Exact dimer ground states of a spin-(3/2, 3/2, ½, ½) chain with two dimers per cell

Each cell n ∈ ℤ has spins aₙ, bₙ, cₙ and dₙ of lengths 3/2, 3/2, ½ and ½ (ħ = 1), in that order. With Tₙ = aₙ + bₙ and Uₙ = cₙ + dₙ,

H = D + λV, D = Σₙ [0.5 Tₙ² + 0.5 Uₙ²], V = Σₙ [dₙ·Tₙ₊₁ + cₙ·Tₙ + dₙ·Uₙ₊₁].

Singlets on these dimers have energy 0. Bracket the range −λ₋ ≤ λ ≤ λ₊ in which no state is lower.

Bounds are rounded outwards (lower ones down, upper ones up). Percentages come from the printed bounds.

If C is a spin, or a sum of spins, outside a dimer of total spin T, and has length at most ℓ, then −r T²/2 ≤ C·T ≤ ℓ T²/2, with r = 1 for ℓ = ½ and ℓ + 1 otherwise, the triplet being the worst case. H ≥ 0 as long as each dimer's term in D pays for its terms in λV.

For λ > 0, the terms of V, grouped by dimer, obey (dₙ₋₁ + cₙ)·Tₙ ≥ −2 Tₙ²/2 and dₙ₋₁·Uₙ ≥ −Uₙ²/2, so λ₊ ≥ 1/2. H is also the sum of the translates of

0.5 T₂² + 0.25 U₁² + 0.25 U₂² + λ[d₁·T₂ + c₂·T₂ + d₁·U₂],

which on c₁…d₂ first turns negative at |λ| = 0.8939 for total spin 0, 0.7808 for 1, 1.1861 for 2 and 1.6375 for 3 (and no sooner for any other), so λ₊ ≥ 0.78.

Any state with ⟨λV⟩ < 0 wins once |λ| > ⟨D⟩/|⟨V⟩|. Trial states that gained little or nothing are left out. As a product state that repeats every cell, couple a₁ with b₁ to a singlet, so that ⟨a₁·b₁⟩ = −15/4; couple d₁ with c₂ to a singlet, so that ⟨d₁·c₂⟩ = −3/4. Per cell this has ⟨D⟩ = 3/4 and ⟨V⟩ = −3/4, so λ₊ ≤ 1. Matrix-product states of bond dimension χ give λ₊ ≤ 1.3034/1.4046 ≤ 0.928 (χ = 4), 1.4879/1.7378 ≤ 0.8562 (χ = 8), 1.4551/1.7077 ≤ 0.8521 (χ = 16) and 1.4618/1.7208 ≤ 0.8495 (χ = 32). Sharing each term among its copies in a cluster, equally or optimally, gives these lower bounds on λ₊:

best cluster tried of each length | equal shares | optimized | short of 0.8495 by | time
d₁…d₂ | 0.719 | 0.719 | 15% | 0.02 s
c₁…d₂ | 0.780 | 0.780 | 8.2% | 0.03 s
b₁…d₂ | 0.780 | 0.780 | 8.2% | 0.07 s
b₁…a₃ | 0.780 | 0.780 | 8.2% | 0.6 s
d₁…d₃ | 0.719 | 0.825 | 2.9% | 3 s

So 0.825 ≤ λ₊ ≤ 0.8495. The lower bound comes from the row d₁…d₃, and the upper from the state with χ = 32, by separate certificates that are not printed.

For λ < 0, the terms of −V, grouped by dimer, obey −(dₙ₋₁ + cₙ)·Tₙ ≥ −Tₙ²/2 and −dₙ₋₁·Uₙ ≥ −(1/2) Uₙ²/2, so λ₋ ≥ 1. H is also the sum of the translates of

0.5 T₂² + (1/12) U₁² + (5/12) U₂² + λ[d₁·T₂ + c₂·T₂ + d₁·U₂],

which on c₁…d₂ first turns negative at |λ| = 1.2612 for total spin 1, 1.2653 for 2, 1.3333 for 3 and 1.6000 for 4 (and no sooner for any other), so λ₋ ≥ 1.261.

As a product state that repeats every cell, point a₁, b₁, c₁, d₁ up. Per cell this has ⟨D⟩ = 7 and ⟨V⟩ = 7/2, so λ₋ ≤ 2. The best state of a finite run, with singlets elsewhere, gives λ₋ ≤ 3/2 on c₁…d₂ (total spin 1). Matrix-product states give λ₋ ≤ 2.0001/1.4999 ≤ 1.3335 (χ = 4), 1.7164/1.3048 ≤ 1.3155 (χ = 8), 1.5707/1.2019 ≤ 1.3069 (χ = 16) and 1.5869/1.2156 ≤ 1.3055 (χ = 32). The shares printed above for c₁…d₂ are rounded, so its optimized bound below is higher. Clusters give these lower bounds on λ₋:

best cluster tried of each length | equal shares | optimized | short of 1.3055 by | time
d₁…d₂ | 1.236 | 1.236 | 5.3% | 0.03 s
c₁…d₂ | 1.119 | 1.262 | 3.3% | 0.05 s
d₁…b₃ | 0.923 | 1.266 | 3.0% | 0.2 s
d₁…c₃ | 1.231 | 1.268 | 2.9% | 0.7 s
d₁…d₃ | 1.236 | 1.294 | 0.88% | 3 s

So 1.294 ≤ λ₋ ≤ 1.3055. The lower bound comes from the row d₁…d₃, and the upper from the state with χ = 32, by separate certificates that are not printed.